Building a superpotential for an ion with a frozen exponential core, one function at a time

In the continuum in three dimensions, H = −½∇² + V(r) in atomic units, with V(r) = −2/r − 2(1/r + 3)e^(−6r). Bound the lowest level E with ℓ = 0 and with ℓ = 1 by factorizing H. Errors are relative to the binding energy.

Bounds are rounded outwards (lower ones down, upper ones up). Errors come from the printed numbers, unless stated otherwise.

For ℓ = 0 and any φ(r), let A = d/dr − 1/r + φ. On reduced radial functions H = ½A†A + L, where L = V + ½(φ′ + 2φ/r − φ²), so E ≥ inf L (Barta), as A†A ≥ 0. If the solution of Au = 0 has a finite norm and energy, it gives the upper bound ⟨L⟩. Maximizing inf L is a convex problem. Of 27 candidate terms, each step adds the one that does best and can be rounded and proved in interval arithmetic, with near ties going to the shorter formula. A few of the others, picked by rank, are compared with it, using unrounded and uncertified optima. The tables give each step's bounds, L at a few radii, and the time to round and prove the lower bound. Errors are measured from the middle of the node count's interval.

1. Alone, 1/(2 + r) leaves an error of 3.5%. Using e^(−0.5r) instead would make it 1.8 times as large, and using a constant instead would make it 31 times as large. With φ = 8.16/(2 + r), L = −2/r + 8.16/(r(2 + r)) − 37.3728/(2 + r)² − 2e^(−6r)/r − 6e^(−6r) ≥ −4, tightest at r ≈ 0.27. Here u = r (2 + r)^(−8.16).
2. Adding e^(−0.5r) removes 74% of the error. That gain would be 72% as large with r/√(4 + r²), 61% with r e^(−0.5r) and under 1% with 1/r. With φ = 19/(2 + r) − 5.437e^(−0.5r), L = −2/r + 19/(r(2 + r)) − 5.437e^(−0.5r)/r + 1.35925e^(−0.5r) − 190/(2 + r)² + 103.303e^(−0.5r)/(2 + r) − 14.7804845e^(−r) − 2e^(−6r)/r − 6e^(−6r) ≥ −3.9, tightest at r ≈ 0.13 and 0.61. Here u = r (2 + r)⁻¹⁹ exp(−10.874e^(−0.5r)).
3. Adding r/(0.04 + r²) removes 37% of the error. That gain would be 89% as large with r e^(−5r), 25% with e^(−2r) and under 1% with 1/r. With φ = 19/(2 + r) − 5.48e^(−0.5r) + 0.0131r/(0.04 + r²), φ′ = −19/(2 + r)² + 2.74e^(−0.5r) − 0.3275(1 + 5r)(5r − 1)/(1 + 25r²)² and L ≥ −3.887, tightest at r ≈ 0.096 and 0.55.
4. Adding a constant removes 74% of the error. That gain would be about as large with r/√(4 + r²). With φ = 24/(2 + r) − 7.766e^(−0.5r) + 0.023r/(0.04 + r²) − 0.2266, φ′ = −24/(2 + r)² + 3.883e^(−0.5r) − 0.575(1 + 5r)(5r − 1)/(1 + 25r²)² and L ≥ −3.8707, tightest at r ≈ 0.22 and 0.68.
5. Adding r e^(−5r) removes 36% of the error. That gain would be 79% as large with r e^(−25r²). With φ = 24/(2 + r) − 7.778e^(−0.5r) + 0.011r/(0.04 + r²) − 0.2151 + 0.383r e^(−5r), φ′ = −24/(2 + r)² + 3.889e^(−0.5r) − 0.275(1 + 5r)(5r − 1)/(1 + 25r²)² + 0.383(1 − 5r)e^(−5r) and L ≥ −3.8687, tightest at r ≈ 0.061, 0.20, 0.54 and 2.4.

A validated node count gives −3.865081 < E < −3.865080.
step | lower | error | upper | error | L(0.05) | L(0.19) | L(0.39) | L(0.72) | L(1) | time
1 | −4 | 3.5% | −3.846 | 0.49% | −3.36 | −3.99 | −3.99 | −3.78 | −3.45 | 10 ms
2 | −3.9 | 0.90% | −3.86479 | 0.0075% | −3.565 | −3.879 | −3.873 | −3.891 | −3.823 | 20 ms
3 | −3.887 | 0.57% | −3.86466 | 0.011% | −3.844 | −3.875 | −3.876 | −3.870 | −3.795 | 40 ms
4 | −3.8707 | 0.15% | u ∉ L² | – | −3.8667 | −3.8691 | −3.8630 | −3.8705 | −3.8598 | 60 ms
5 | −3.8687 | 0.094% | u ∉ L² | – | −3.8669 | −3.8686 | −3.8669 | −3.8640 | −3.8480 | 0.1 s

Refitting without one term multiplies the final unrounded error by 19 (1/(2 + r)), 14 (e^(−0.5r)), 2.2 (r/(0.04 + r²)), 5.4 (a constant) and 1.5 (r e^(−5r)). At step 5 the dual optimum (uncertified), the lowest-energy distribution that these terms can't rule out, puts probabilities 0.0397, 0.3495, 0.5880 and 0.0228 at r ≈ 0.0573, 0.204, 0.558 and 2.33. Its ⟨r⟩ ≈ 0.455 and ⟨V⟩ ≈ −9.91 compare with the true 0.450 and −9.91.

For ℓ = 1, L = V + ½(φ′ + 4φ/r − φ²).

1. Alone, 1/(2 + r) leaves an error of 24%. Using 1/√r instead would make it 1.1 times as large, and using e^(−0.2r) instead would make it 1.5 times as large. With φ = 4/(2 + r), L = −2/r + 8/(r(2 + r)) − 10/(2 + r)² − 2e^(−6r)/r − 6e^(−6r) ≥ −0.636, tightest at r ≈ 1.7. Here u = r² (2 + r)⁻⁴.
2. Adding r e^(−2r) removes 51% of the error. That gain would be 94% as large with r/(0.25 + r²). With φ = 4.5/(2 + r) − 2.7r e^(−2r), L = −2/r + 9/(r(2 + r)) − 12.375/(2 + r)² − 6.75e^(−2r) + 2.7r e^(−2r) + 12.15r e^(−2r)/(2 + r) − 3.645r²e^(−4r) − 2e^(−6r)/r − 6e^(−6r) ≥ −0.572, tightest at r ≈ 2.2. Here u = r² (2 + r)^(−9/2) exp(−0.675e^(−2r) − 1.35r e^(−2r)).
3. Adding r e^(−0.25r²) removes 74% of the error. That gain would be 34% as large with 1/√r. With φ = 5.4/(2 + r) − 3.4r e^(−2r) − 0.275r e^(−0.25r²), φ′ = −5.4/(2 + r)² + 3.4(2r − 1)e^(−2r) + 0.1375(r² − 2)e^(−0.25r²) and L ≥ −0.527, tightest at r ≈ 2.8.

A validated node count gives −0.51143 < E < −0.51142.
step | lower | error | upper | error | L(0.5) | L(1.3) | L(2.3) | L(3.5) | L(6) | time
1 | −0.636 | 24% | −0.427 | 17% | 0.302 | −0.595 | −0.602 | −0.486 | −0.323 | 10 ms
2 | −0.572 | 12% | −0.473 | 7.5% | −0.494 | −0.499 | −0.571 | −0.504 | −0.339 | 20 ms
3 | −0.527 | 3.0% | −0.5020 | 1.8% | −0.409 | −0.526 | −0.525 | −0.518 | −0.378 | 50 ms

At step 3 the dual optimum (uncertified), the lowest-energy distribution that these terms can't rule out, puts probabilities 0.2883 and 0.7117 at r ≈ 1.075 and 2.812. Its ⟨r⟩ ≈ 2.31 and ⟨V⟩ ≈ −1.05 compare with the true 2.42 and −1.06.

These factorizations alone put the excitation energy between 3.337 and 3.367.